A particle in a wavy disc with the harmonics 3 and 6

A hard wall follows (ρ cos t, ρ sin t), with ρ = 1 + 0.1 cos 3t + 0.02 cos 6t. Bound the lowest eigenvalue λ of the continuum −∇² inside.

Bounds, including those on the sums u and v, are rounded outwards (lower ones down, upper ones up). Percentages come from the printed bounds.

The area is 1.0052π, so Faber–Krahn gives λ ≥ 5.753. In polar coordinates, these two sums solve −∇²ψ = k²ψ exactly, for k = 2.43 and 2.45:

u = J₀(2.43r) + 0.58 J₃(2.43r) cos 3θ + 3 J₆(2.43r) cos 6θ − 440 J₉(2.43r) cos 9θ
v = J₀(2.45r) + 0.56 J₃(2.45r) cos 3θ + 2.8 J₆(2.45r) cos 6θ − 410 J₉(2.45r) cos 9θ

Along the part of the wall that symmetry doesn't repeat, with each term rounded to three decimals and left out if that gives zero:

t | r | u on the wall | v on the wall
0° | 1.120 | −0.152 + 0.150 + 0.020 − 0.016 = 0.002 | −0.162 + 0.147 + 0.020 − 0.016 = −0.011
10° | 1.097 | −0.127 + 0.124 + 0.009 = 0.006 | −0.137 + 0.122 + 0.009 = −0.006
20° | 1.040 | −0.062 + 0.064 − 0.007 + 0.008 = 0.003 | −0.072 + 0.063 − 0.007 + 0.008 = −0.008
30° | 0.980 | 0.012 − 0.010 = 0.002 | 0.002 − 0.009 = −0.007
40° | 0.940 | 0.064 − 0.051 − 0.004 − 0.004 = 0.005 | 0.054 − 0.051 − 0.004 − 0.004 = −0.005
50° | 0.923 | 0.086 − 0.085 + 0.003 = 0.004 | 0.076 − 0.084 + 0.003 = −0.005
60° | 0.920 | 0.091 − 0.098 + 0.007 + 0.003 = 0.003 | 0.081 − 0.096 + 0.007 + 0.003 = −0.005

A fine grid with a bound on the second derivative proves u ≥ 0.0018 and v ≤ −0.0036 on the whole wall. As v(0) = 1, a nodal domain of v lies inside, so λ ≤ 2.45² = 6.0025. If u were negative somewhere inside, that nodal domain would have the level 2.43², and so by Faber–Krahn an area of at least 0.9793π. For r ≤ 0.2, |Jₘ(x)| ≤ (x/2)ᵐ/m! gives u ≥ J₀(0.486) − 0.002 > 0. The remaining area 0.9652π is too small. So u is positive, and by Barta λ ≥ 2.43² = 5.9049. Linear programs for the coefficients, which must leave a margin for the gaps in the grid, give:

highest order | lower | upper | gap/upper | time
0 | 4.61 | 6.84 | 33% | 0.2 s
3 | 5.85 | 6.03 | 3.0% | 0.2 s
6 | 5.88 | 6.01 | 2.2% | 0.3 s
12 | 5.9420 | 5.9471 | 0.086% | 0.4 s
21 | 5.94407 | 5.94503 | 0.016% | 0.5 s

The best lower bound, 5.94407, beats Faber–Krahn by 3.3%.